A four-state model of the occupation of 2π in LiNC, bounded by hand

LiNC is linear, in the order Li–N–C along z. It has Li–N = 1.75 Å and N–C = 1.18 Å. Take the Coulomb Hamiltonian Ĥ of 8 electrons (8 more are frozen) in 8 orbitals: 5σ² 1π⁴ 6σ² of Hartree–Fock (RHF) in cc-pVDZ, and the span of their 4 most occupied MP2 natural virtuals. A is the occupation of 2π, the number of electrons in that shell.

Keep only the RHF determinant Φ and the normalized parts 1π² → 2π² of ĤΦ, 1π 6σ → 2π 8σ of ĤΦ and 5σ 1π → 2π 7σ of ĤΦ. In that order, rounding defines a finite model. With rows separated by semicolons, the energy above Φ's, in 0.01 Eh, is
H = [0, 29, 18, 14; 29, 138, 21, 15; 18, 21, 196, 2; 14, 15, 2, 180],
and A = 0.1B, with
B = [0, 0, 0, 0; 0, 20, 0, 0; 0, 0, 10, 0; 0, 0, 0, 10].
Enclose ⟨B⟩ in the lowest eigenvector ψ of H, whose eigenvalue is E₀. Bounds are rounded outwards.

The bounds on s² and 2sΔ, and the second proof's energy U, are rounded up before they are used. Widths and the percentage come from the printed numbers.

Without its first row and column, H has Gershgorin discs that start at 138 − 21 − 15 = 102, 196 − 21 − 2 = 173 and 180 − 15 − 2 = 163. By interlacing, its second eigenvalue is at least β = 102. The discs of B give 0 ≤ B ≤ 20. A trial vector with mean energy U and variance σ² is within an angle of ψ whose sine s obeys s² ≤ σ²/(σ² + (β − U)²). If B has mean b and variance Δ² in it, splitting ψ along and across it gives b − 2sΔ − s²(b − 0) ≤ ⟨B⟩ ≤ b + 2sΔ + s²(20 − b).

Φ itself has U = b = 0, σ² = 29² + 18² + 14² = 1361 and Δ² = 0. So s² ≤ 1361/(1361 + 102²) ≈ 0.116, 2sΔ ≤ 0, and ⟨B⟩ lies in [0.0, 2.4].

First-order perturbation theory gives (1, −29/138, −18/196, −14/180), and 20 times that rounds to v = (20, −4, −2, −2). Then v·v = 424, Hv = (−180, −44, −120, −144) and Bv = (0, −80, −20, −20), so U = −2896/424 ≈ −6.8302, σ² = 69472/424 − U² ≈ 117.20, b = 400/424 ≈ 0.943 and Δ² = 7200/424 − b² ≈ 16.09. So s² ≤ 117.20/(117.20 + 108.83²) ≈ 0.00980, 2sΔ ≤ 0.795, and ⟨B⟩ lies in [0.1, 2.0].

Correcting each entry but the first by its residual over H_ii − U gives (20, −4 + 71.3/144.8, −2 + 133.7/202.8, −2 + 157.7/186.8), and 5 times that rounds to v = (100, −18, −7, −6). Then v·v = 10409, Hv = (−732, 179, 38, 36) and Bv = (0, −360, −70, −60), so U = −76904/10409 ≈ −7.388222, σ² = 570605/10409 − U² ≈ 0.23261, b = 7330/10409 ≈ 0.704 and Δ² = 138100/10409 − b² ≈ 12.77. So s² ≤ 0.23261/(0.23261 + 109.388²) ≈ 1.95×10⁻⁵, 2sΔ ≤ 0.0316, and ⟨B⟩ lies in [0.672, 0.737].

A second proof needs no gap. If H + λB − L is positive, its mean in ψ gives λ⟨B⟩ ≥ L − E₀ ≥ L − U, with U = −7.3882 from the last v. Each L is just under the lowest eigenvalue of H + λB, found numerically, at the best of 12 round λ of each sign. For λ = 0.2 and L = −7.2482 that matrix is [7.2482, 29, 18, 14; 29, 149.2482, 21, 15; 18, 21, 205.2482, 2; 14, 15, 2, 189.2482]. Eliminating from the last row up, exactly but shown rounded, leaves [6.21252, 27.89035, 17.85205; 27.89035, 148.05929, 20.84148; 17.85205, 20.84148, 205.22706], then [4.65963, 26.07741; 26.07741, 145.94277], and finally 4.65963 − 26.07741²/145.94277 ≈ 5×10⁻⁵. All pivots are positive, so ⟨B⟩ ≥ (−7.2482 + 7.3882)/0.2 = 0.7.

For λ = −0.1 and L = −7.4633 that matrix is [7.4633, 29, 18, 14; 29, 143.4633, 21, 15; 18, 21, 202.4633, 2; 14, 15, 2, 186.4633]. Eliminating from the last row up, exactly but shown rounded, leaves [6.41215, 27.87377, 17.84984; 27.87377, 142.25663, 20.83911; 17.84984, 20.83911, 202.44185], then [4.83829, 26.03633; 26.03633, 140.11148], and finally 4.83829 − 26.03633²/140.11148 ≈ 6×10⁻⁵. All pivots are positive, so ⟨B⟩ ≤ (−7.4633 + 7.3882)/(−0.1) = 0.751.

The second proof's interval is 1.3 times narrower than the first proof's best. Together they put ⟨B⟩ in [0.7, 0.737], and this model's ⟨A⟩ in [0.07, 0.0737]. Diagonalization (uncertified) gives E₀ = −7.3899, a second eigenvalue of 129.9 against β = 102, and ⟨B⟩ = 0.725, of whose size the width is 5.1%. With all ¹A₁ states of these orbitals, ⟨A⟩ would be 0.10; the bounds cover neither the truncation nor the rounding.